Cutting planes from counting electrons and coupling spins: 8 electrons in 7 orbitals of SiC at 3.45 Å

SiC, with its nuclei 3.45 Å apart along z. We keep 8 electrons in 7 localized ROHF/cc-pVTZ orbitals of the triplet, and freeze the other 12. Filled in the mean field: 1 = s(C), 2 = s(Si), 3 = px(Si). Half filled: 4 = pz(C), 5 = py(C). Empty: 6 = py(Si), 7 = pz(Si).

H = Σ h_pq E_pq + ½ Σ (pq|rs)(E_pq E_rs − δ_qr E_ps), where E_pq = a_p†a_q + b_p†b_q, and a and b annihilate up and down electrons. Our bounds are for this finite model, defined by these rounded integrals, with h_pq = h_qp, (pq|rs) = (qp|rs) = (rs|pq) and all others zero. Repulsion integrals under 2 were replaced by their mean field. All energies are in millihartree.
h11 = −2890, h22 = −2214, h33 = −1822, h44 = −2544, h55 = −2522, h66 = −1857, h77 = −1927, h12 = −11, h14 = 75, h17 = 50, h24 = 29, h27 = −123, h47 = −66, h56 = 19
(11|11) = 573, (11|22) = 154, (11|33) = 150, (11|44) = 550, (11|55) = 555, (11|66) = 149, (11|77) = 173, (22|22) = 412, (22|33) = 358, (22|44) = 159, (22|55) = 150, (22|66) = 374, (22|77) = 374, (33|33) = 343, (33|44) = 154, (33|55) = 147, (33|66) = 319, (33|77) = 319, (44|44) = 569, (44|55) = 516, (44|66) = 153, (44|77) = 179, (55|55) = 579, (55|66) = 146, (55|77) = 168, (66|66) = 374, (66|77) = 331, (77|77) = 372
(14|14) = 114, (15|15) = 115, (17|17) = 4, (23|23) = 77, (24|24) = 2, (26|26) = 81, (27|27) = 80, (36|36) = 20, (37|37) = 20, (45|45) = 29, (47|47) = 11, (67|67) = 21
(11|17) = −24, (11|24) = −14, (11|27) = 29, (11|47) = 52, (11|56) = −13, (22|14) = −22, (22|17) = 5, (22|24) = 11, (22|47) = −22, (22|56) = 5, (33|14) = −20, (33|17) = 4, (33|24) = 8, (33|27) = 3, (33|47) = −17, (33|56) = 4, (44|14) = 6, (44|17) = −20, (44|24) = −15, (44|27) = 31, (44|47) = 53, (44|56) = −12, (55|14) = 3, (55|17) = −23, (55|24) = −13, (55|27) = 28, (55|47) = 48, (55|56) = −14, (66|14) = −20, (66|17) = 4, (66|24) = 9, (66|27) = 2, (66|47) = −18, (66|56) = 5, (77|14) = −27, (77|17) = 4, (77|24) = 6, (77|27) = 3, (77|47) = −21, (77|56) = 4
(12|14) = −3, (12|27) = 3, (14|17) = 14, (14|27) = −8, (14|56) = −2, (15|16) = −4, (15|26) = 4, (15|45) = 2, (15|57) = −7, (15|67) = 3, (17|47) = −4, (23|34) = 3, (24|27) = −9, (24|47) = −2, (25|26) = 2, (26|46) = 4, (27|47) = 2, (34|37) = −2, (45|57) = 4, (46|67) = −2, (47|56) = −2

How far can a lower bound on the energy E of the lowest triplet be raised by linear inequalities that can be derived by hand, with no new matrix conditions? The variational 2-RDM (two-electron reduced density matrix) lower bound, or bootstrap, is a semidefinite program. Its unknowns are the one- and two-body moments (expectation values), and it minimizes ⟨H⟩ under conditions that the true state meets. The moments that it finds, the minimizer, need not be those of any state. They can be taken real, and averaged over spin rotations and the changes of orbitals' signs that leave H unchanged. For an open shell, averaging over rotations makes the program smaller but the bound weaker. We start with the sum rules ⟨N⟩ = 8, ⟨E_pq N⟩ = 8⟨E_pq⟩ and ⟨S²⟩ = 2, and with ⟨O†O⟩ ≥ 0 for every O that removes two electrons (the P condition), adds two (Q) or moves one (G). At each step we try several further conditions, and keep the cheapest that gains at least nine tenths as much as the best.

For orbital 1, say, n1 = E11, m1 = 2 − n1, q1 = n1 − 1, S1 is its spin, and z1, s1 and d1 project on zero, single and double occupation. A configuration lists the number of electrons in each orbital. The upper bound comes from a truncated configuration-interaction (CI) trial state, here CI in the configurations 2211110 and 2011112, at −11475.125. Its main configurations, with their weights rounded down, are 2211110 98.4%, 2011112 1.5%. We build several such states with the help of full CI, which is affordable here, and pick one with a small error. Full CI also guides the search, by showing how much is left to gain. Numbers are computed in floating point unless they are called proved. Proved bounds are rounded outwards. Unproved energies and gains can be off by 1 in their last digit, as we round them so that they add up. Working uses the printed numbers, an expectation value given without working uses the unrounded moments, and a 0 may be a small number rounded.

Step 1. P, Q and G give −11491.675, which leaves a gap of 16.550. We show a few of the moments, rounded, in units of 10⁻³. We mostly pick ones that differ a lot from the trial state's, or that a test below depends on.
moment | meaning | trial state | minimizer
n7 | electrons in pz(Si) | 32 | 622
q3 | excess electrons in px(Si) | 0 | −252
q6 | excess electrons in py(Si) | 0 | −365
z2 | s(Si) empty | 16 | 44
S2·S3 | spin correlation of s(Si) and px(Si) | 0 | 19
S4·S7 | spin correlation of pz(C) and pz(Si) | 0 | −404
E74 | an electron from pz(C) to pz(Si) | 0 | −336
Against the trial state, the minimizer changes the terms of H that move no electrons by +57.30. Among the others, it saves most on moving an electron from pz(C) to pz(Si) (−49.20).

To find the numbered tests, we scan thousands of simple inequalities at the minimizer, and pick a few that it breaks, favouring short ones with a large estimated gain. For contrast, we sometimes add one that it meets.

(1) X = m2 − q3 − q6, or 4 less the electrons in s(Si), px(Si) and py(Si), takes integer values, so X² ≥ X.
⟨X⟩ = ⟨m2 − q3 − q6⟩ = 92 − (−252) − (−365) = 709
⟨X²⟩ = ⟨2 + m2 + 2 z2 − s3 − s6 − 2 m2q3 − 2 m2q6 + 2 q3q6⟩ = 2000 + 92 + 2(44) − 741 − 619 − 2(14) − 2(42) + 2(−27) = 654
⟨½X(X − 1)⟩ = ½(654) − ½(709) = −27.5, which is impossible. The trial state gives 15.8. Mixing in 27.5/43.3 ≈ 64% of the trial state would repair it, so alone it can close at most that much of the gap.

(2) While s(Si) holds one electron, the other orbitals have spin ½ or 3/2, to make 1 in all. Then S2·S = ½(S² + S2² − (S − S2)²) is 1 or −½. So S2·S ≤ s2.
⟨S2·S⟩ = ⟨¾ s2 + S1·S2 + S2·S3 + S2·S4 + S2·S5 + S2·S6 + S2·S7⟩ = ¾(3) + 0 + 19 + (−10) + (−6) + 12 + 13 ≈ 30
⟨s2 − S2·S⟩ = 3 − 30 = −27, which is impossible. The trial state gives 0.

(3) The spin of px(Si) can couple to s(Si) only while that holds one electron, and S2·S3 is −¾ in a singlet and ¼ in a triplet. So S2·S3 ≤ ¼ s2.
⟨¼ s2 − S2·S3⟩ = ¼(3) − 19 = −18.25, which is impossible. The trial state gives 0.

A triangle inequality says that the probabilities of an occupation pattern on three spin orbitals and of its opposite have a nonnegative sum.
A condition's cost is its number of Lagrange multipliers: one for an equation or inequality, and r(r + 1)/2 for each spin block with r rows, which makes 3724 for P, Q and G. Its gain is the rise in the bound when we add it and solve again.
condition | cost | gain
(1) alone | 1 | 0.359
(2) alone | 1 | 0.274
(3) alone | 1 | 1.220
(2) for every choice of orbitals | 7 | 0.298
(1) for every choice of orbitals | 35 | 0.559
(3) for every choice of orbitals | 42 | 3.857
all triangle inequalities | 728 | 2.796
We keep (3) for every choice of orbitals, and the gap falls to 12.693.

Step 2. The unit is now 10⁻⁴.
moment | meaning | trial state | minimizer
q4 | excess electrons in pz(C) | 0 | 932
q5n7 | excess electrons in py(C) times electrons in pz(Si) | 0 | 233
S3·S5 | spin correlation of px(Si) and py(C) | −2500 | 1687
S4·S7 | spin correlation of pz(C) and pz(Si) | 0 | −3718
E74 | an electron from pz(C) to pz(Si) | 0 | −3169

(4) The spin of pz(Si) can't pair fully with pz(C) and py(C) at once. They have spin j ≤ 1, and its product with a spin ½ is at least −(j + 1)/2. So S7·(S4 + S5) ≥ −s7.
⟨s7 + S4·S7 + S5·S7⟩ = 5530 + (−3718) + (−2577) = −765, which is impossible. The trial state gives 0.

(5) An odd number of electrons in s(C) and pz(Si) leaves a net spin. With Y = m1 − 2 q4 − n7 + 1 and T = S1 + S7, Y + 2Tz is odd, so its square is at least 1, and averaging over rotations gives 3Y² + 4T² ≥ 3.
⟨Y²⟩ = ⟨5 + 3 m1 − 4 q4 − n7 + 2 z1 − 4 s4 + 2 d7 − 4 m1q4 − 2 m1n7 + 4 q4n7⟩ = 50000 + 3(68) − 4(932) − 5774 + 2(31) − 4(8830) + 2(122) − 4(57) − 2(109) + 4(−613) = 2790
⟨T²⟩ = ⟨¾ s1 + ¾ s7 + 2 S1·S7⟩ = ¾(7) + ¾(5530) + 2(−12) ≈ 4129
⟨3Y² + 4T² − 3⟩ = 3(2790) + 4(4129) − 30000 = −5114, which is impossible. The trial state gives 0.

(6) Let F be the part of H on s(Si), px(Si) and py(C), with the mean field of electrons outside (2 in orbital 1, 1 in orbital 4, 1 in orbital 6), which makes h22 = −1414.5, h33 = −1059, h55 = −879.5, h23 = 0, h25 = 0 and h35 = 0.
Diagonalizing it for each number of electrons and spin that can occur there, and rounding down to eighths, shows that F is at least: (0, 0) 0, (1, ½) −1414.5, (2, 0) −2426.125, (2, 1) −2192.5, (3, ½) −3005.75, (3, 3/2) −2775, (4, 0) −3269.5, (4, 1) −3269.5, (5, ½) −3199.5, (6, 0) −2906.
With X = n2 + n3 + n5 − 4 and T = S2 + S3 + S5, it follows that F ≥ L = −3424.125 − 221 X + 139 X² + 77 T². This is a subsystem constraint.
As plain numbers, the minimizer has ⟨F⟩ = −3159.51, ⟨X⟩ = −0.3178, ⟨X²⟩ = 0.3923 and ⟨T²⟩ = 1.6328, so ⟨F − L⟩ = −3159.51 + 3424.125 + 221(−0.3178) − 139(0.3923) − 77(1.6328) ≈ 14.13, so it holds. The trial state gives 85.19.

(7) An orbital that is empty or doubly occupied acts as a spin ½ (Anderson's pseudospin), which adding a pair flips. W = ¼[(n5 − 1)(n7 − 1) − (E57² + E75²)] is a product of the pseudospins of py(C) and pz(Si). It is ¼ or −¾ if neither is singly occupied, and otherwise 0. So W ≤ ¼(1 − s5).
⟨¼(1 − s5) − W⟩ = ⟨¼ + ¼ q5 − ¼ s5 − ¼ q5n7 + ½ E75²⟩ = 2500 + ¼(−82) − ¼(9823) − ¼(233) + ½(−9) = −39, which is impossible. The trial state gives 0.

condition | cost | gain
(4) alone | 1 | 0.088
(5) alone | 1 | 0.318
(7) alone | 1 | 0.037
(1) for every choice of orbitals | 35 | 0.728
(7) for every choice of orbitals | 42 | 0.037
(4) for every choice of orbitals | 105 | 0.120
(5) for every choice of orbitals | 105 | 0.695
all triangle inequalities | 728 | 0.760
We keep (1) for every choice of orbitals, and the gap falls to 11.965.

Step 3.
moment | meaning | trial state | minimizer
q6 | excess electrons in py(Si) | 0 | −2492
S3·S4 | spin correlation of px(Si) and pz(C) | −2500 | 21
S3·S5 | spin correlation of px(Si) and py(C) | −2500 | 1615
S4·S7 | spin correlation of pz(C) and pz(Si) | 0 | −3732
E74 | an electron from pz(C) to pz(Si) | 0 | −2951

(8) While px(Si) holds one electron, the other orbitals have spin ½ or 3/2, to make 1 in all. Then S3·S = ½(S² + S3² − (S − S3)²) is 1 or −½. So S3·S ≤ s3.
⟨S3·S⟩ = ⟨¾ s3 + S1·S3 + S2·S3 + S3·S4 + S3·S5 + S3·S6 + S3·S7⟩ = ¾(6485) + (−24) + 4 + 21 + 1615 + 1029 + 688 ≈ 8197
⟨s3 − S3·S⟩ = 6485 − 8197 = −1712, which is impossible. The trial state gives 5000. So alone it can close at most 1712/6712 ≈ 26% of the gap.

(9) W = 8 S4·S7 + 3 S5·S7 vanishes unless pz(Si) has an unpaired electron. If only orbital 4 has one too, W ≥ −6, and if only 5 has, W ≥ −9/4. If both have, W is 11/4 in the quartet and −25/4 or ¾ in the doublets. So W ≥ −(25/4) s7.
⟨(25/4) s7 + 8 S4·S7 + 3 S5·S7⟩ = (25/4)(5489) + 8(−3732) + 3(−2625) ≈ −3425, which is impossible. The trial state gives 0.

(10) An odd number of electrons in s(Si) leaves a net spin. With Y = m2 − 2 q6 − 1 and T = 2 S1 + S2, Y + 2Tz is odd, so 3Y² + 4T² ≥ 3.
⟨Y²⟩ = ⟨5 − m2 + 4 q6 + 2 z2 − 4 s6 − 4 m2q6⟩ = 50000 − 564 + 4(−2492) + 2(274) − 4(7454) − 4(253) = 9188
⟨T²⟩ = ⟨3 s1 + ¾ s2 + 4 S1·S2⟩ = 3(6) + ¾(16) + 4(0) = 30
⟨3Y² + 4T² − 3⟩ = 3(9188) + 4(30) − 30000 = −2316, which is impossible. The trial state gives 0.

condition | cost | gain
(8) alone | 1 | 0.087
(9) alone | 1 | 0.101
(10) alone | 1 | 0.075
(8), (9) and (10) | 3 | 0.251
(8) for every choice of orbitals | 7 | 0.090
(5) for every choice of orbitals | 105 | 0.282
(9) for every choice of orbitals | 210 | 0.138
(10) for every choice of orbitals | 210 | 0.329
all triangle inequalities | 728 | 0.396
We keep all triangle inequalities, and the gap falls to 11.569.

In one more step we solve with 4 conditions, but the one that we would keep narrows the gap by under 1%. We stop without it.

Erdahl's T1 condition is ⟨O†O + OO†⟩ ≥ 0 for any sum O of products of three annihilators. The three-body terms cancel. T2 is like T1, but for products of a creator followed by two annihilators. T2′ extends T2 by letting each of its two squares add its own single annihilators, on any of the same orbitals, to O.
These three additions cost 805, and close 30% of the gap. Leaving out each addition in turn would lose 1.772, 0.364 and 0.396. For comparison, P, Q and G would leave 11.152 with all of T1 at a cost of 6958, or 5.270 with all of T2′ at a cost of 74781. On top of all of T2′, our inequalities would still gain 0.416, so it doesn't imply them all.

For the member of the multiplet with Sz = S, which S₊ annihilates, instead of the average over rotations, P, Q and G alone would cost 10675 and leave an energy gap of 9.664.

For the conditions that we kept, the Lagrange multipliers write H as a constant plus terms with nonnegative expectation values (a sum-of-squares certificate, too long to print). Rounding them and the trial state, checking in exact arithmetic and rounding the result outwards proves −11486.694 ≤ E ≤ −11475.124.
Evaluating the certificate in the trial state shows where the remaining gap is, rounded so as to add up: 1.115 in P, 1.752 in Q, 8.206 in G, 0.272 in (3) for every choice of orbitals and 0.224 in (1) for every choice of orbitals. The other condition has under 0.001. Full CI gives −11477.200, so 2.075 of the gap is the trial state's own error.